The order of levels in a linear-plus-quartic potential in three dimensions

(a) A particle in three dimensions has H = −∇² + V with V = r⁴ + 4r (ħ²/2m = 1). Let E(n, ℓ) be the level with n radial nodes and angular momentum ℓ ≥ 0. Place E(1, 0) among the nodeless levels E(0, ℓ).
(b) As in (a), with V = 4r⁴ + 4r.

Bounds are rounded outwards (lower ones down, upper ones up). Percentages come from the rounded numbers as printed.

(a) Sector ℓ = 0. Here ∇²ψ = ψ″ + 2ψ′/r, with weight r². The harmonic potential V₀ = 81r²/16 has levels eₙ = (9/4)(4n + 3). Since
  V − V₀ + 8/15 = r⁴ − 81r²/16 + 4r + 8/15 = (r − 4/3)²(r² + 8r/3 + 53/198) + (5/1584)(r − 64/15)² ≥ 0
min–max gives E(1, 0) ≥ 63/4 − 8/15 = 913/60.

Take φ = r² e^(−4r) and the orthogonal χ = (r − 7/8)φ. Matrix elements are taken as (g, Hh) = ∫(g′h′ + Vgh). Averaging over the normalized φ², ⟨rⁿ⁺¹⟩/⟨rⁿ⟩ = (n + 7)/8, so ⟨1/r²⟩ = 32/15, ⟨1/r⟩ = 4/3, ⟨r⟩ = 7/8, ⟨r²⟩ = 7/8, ⟨r³⟩ = 63/64, ⟨r⁴⟩ = 315/256, ⟨r⁵⟩ = 3465/2048 and ⟨r⁶⟩ = 10395/4096. Then
  (φ, Hφ) = ⟨r⁴ + 4r + 16 − 16/r + 4/r²⟩ = 315/256 + 7/2 + 16 − 64/3 + 128/15 = 10151/1280
  (φ, Hχ) = ⟨r⁵ − 7r⁴/8 + 4r² + 25r/2 − 34 + 20/r − 7/(2r²)⟩ = 3465/2048 − 2205/2048 + 7/2 + 175/16 − 34 + 80/3 − 112/15 = 647/2560
  (χ, Hχ) = ⟨r⁶ − 7r⁵/4 + 49r⁴/64 + 4r³ + 9r² − 783r/16 + 225/4 − 91/(4r) + 49/(16r²)⟩ = 10395/4096 − 24255/8192 + 15435/16384 + 63/16 + 63/8 − 5481/128 + 225/4 − 91/3 + 98/15 = 160669/81920
  ‖χ‖² = ⟨r² − 7r/4 + 49/64⟩ = 7/8 − 49/32 + 49/64 = 7/64
The Ritz values solve (E − 10151/1280)(E − 160669/8960) = 418609/716800, so E(0, 0) ≤ 115863/8960 − √((22403/4480)² + 418609/716800) < 7.88 and E(1, 0) ≤ 115863/8960 + √((22403/4480)² + 418609/716800) < 17.99.

Sector ℓ = 1, where ψ = rf(r) times a harmonic and the weight is r⁴. The state f = e^(−a²r²/2) has ⟨rⁿ⁺²⟩/⟨rⁿ⟩ = (n + 5)/(2a²) and ⟨r⟩ = 8/(3√π·a), and kinetic energy 5a²/2. So ⟨H⟩ = 5a²/2 + 35/(4a⁴) + 32/(3√π·a), which has a minimum near a = 1.49, and a = 3/2 gives E(0, 1) ≤ 45/8 + 140/81 + 64/(9√π) < 11.37.

Sector ℓ = 3, where ψ = r³f(r) times a harmonic and the weight is r⁸. Here H ≥ inf U with U = V + div W − W² and div W = W′ + 8W/r. For W = 7r/3,
  div W = 21 and W² = 49r²/9
  U = r⁴ − 49r²/9 + 4r + 21
  U − 39/2 = r⁴ − 49r²/9 + 4r + 3/2 = (r − 3/2)²(r² + 3r + 13/60) + (49/45)(r − 27/28)² ≥ 0
so E(0, 3) ≥ 39/2 = 19.5.

So E(0, 1) < E(1, 0) < E(0, 3), with 15.21 ≤ E(1, 0) ≤ 17.99, a width of 31% of its numerical height above E(0, 0). These bounds don't place E(0, 2). Numerically (uncertified), E(1, 0) ≈ 16.033, E(0, 0) ≈ 7.108, E(0, 1) ≈ 11.347, E(0, 2) ≈ 15.757 and E(0, 3) ≈ 20.379.

(b) Sector ℓ = 0. Here ∇²ψ = ψ″ + 2ψ′/r, with weight r². The harmonic potential V₀ = 9r² has levels eₙ = 3(4n + 3). Since
  V − V₀ + 4/3 = 4r⁴ − 9r² + 4r + 4/3 = r(r − 1)²(4r + 8) + 3(r − 2/3)² ≥ 0
min–max gives E(1, 0) ≥ 21 − 4/3 = 59/3.

Take φ = r² e^(−5r) and the orthogonal χ = (r − 7/10)φ. Averaging over the normalized φ², ⟨rⁿ⁺¹⟩/⟨rⁿ⟩ = (n + 7)/10, so ⟨1/r²⟩ = 10/3, ⟨1/r⟩ = 5/3, ⟨r⟩ = 7/10, ⟨r²⟩ = 14/25, ⟨r³⟩ = 63/125, ⟨r⁴⟩ = 63/125, ⟨r⁵⟩ = 693/1250 and ⟨r⁶⟩ = 2079/3125. Then
  (φ, Hφ) = ⟨4r⁴ + 4r + 25 − 20/r + 4/r²⟩ = 252/125 + 14/5 + 25 − 100/3 + 40/3 = 1227/125
  (φ, Hχ) = ⟨4r⁵ − 14r⁴/5 + 4r² + 111r/5 − 85/2 + 20/r − 14/(5r²)⟩ = 1386/625 − 882/625 + 56/25 + 777/50 − 85/2 + 100/3 − 28/3 = 54/625
  (χ, Hχ) = ⟨4r⁶ − 28r⁵/5 + 49r⁴/25 + 4r³ + 97r²/5 − 1576r/25 + 225/4 − 91/(5r) + 49/(25r²)⟩ = 8316/3125 − 9702/3125 + 3087/3125 + 252/125 + 1358/125 − 5516/125 + 225/4 − 91/3 + 98/15 = 21829/12500
  ‖χ‖² = ⟨r² − 7r/5 + 49/100⟩ = 14/25 − 49/50 + 49/100 = 7/100
The Ritz values solve (E − 1227/125)(E − 21829/875) = 11664/109375, so E(0, 0) ≤ 15209/875 − √((1324/175)² + 11664/109375) < 9.81 and E(1, 0) ≤ 15209/875 + √((1324/175)² + 11664/109375) < 24.96.

Sector ℓ = 1, where ψ = rf(r) times a harmonic and the weight is r⁴. The state f = e^(−a²r²/2) has ⟨rⁿ⁺²⟩/⟨rⁿ⟩ = (n + 5)/(2a²) and ⟨r⟩ = 8/(3√π·a), and kinetic energy 5a²/2. So ⟨H⟩ = 5a²/2 + 35/a⁴ + 32/(3√π·a), which has a minimum near a = 1.81, and a = 7/4 gives E(0, 1) ≤ 245/32 + 1280/343 + 128/(21√π) < 14.83.

Sector ℓ = 3, where ψ = r³f(r) times a harmonic and the weight is r⁸. Here H ≥ inf U with U = V + div W − W² and div W = W′ + 8W/r. For W = 7r/2,
  div W = 63/2 and W² = 49r²/4
  U = 4r⁴ − 49r²/4 + 4r + 63/2
  U − 161/6 = 4r⁴ − 49r²/4 + 4r + 14/3 = (r − 9/8)²(4r² + 9r + 521/688) + (375/172)(r − 313/240)² ≥ 0
so E(0, 3) ≥ 161/6 > 26.83.

So E(0, 1) < E(1, 0) < E(0, 3), with 19.66 ≤ E(1, 0) ≤ 24.96, a width of 40% of its numerical height above E(0, 0). These bounds don't place E(0, 2). Numerically (uncertified), E(1, 0) ≈ 21.999, E(0, 0) ≈ 8.742, E(0, 1) ≈ 14.720, E(0, 2) ≈ 21.174 and E(0, 3) ≈ 28.074.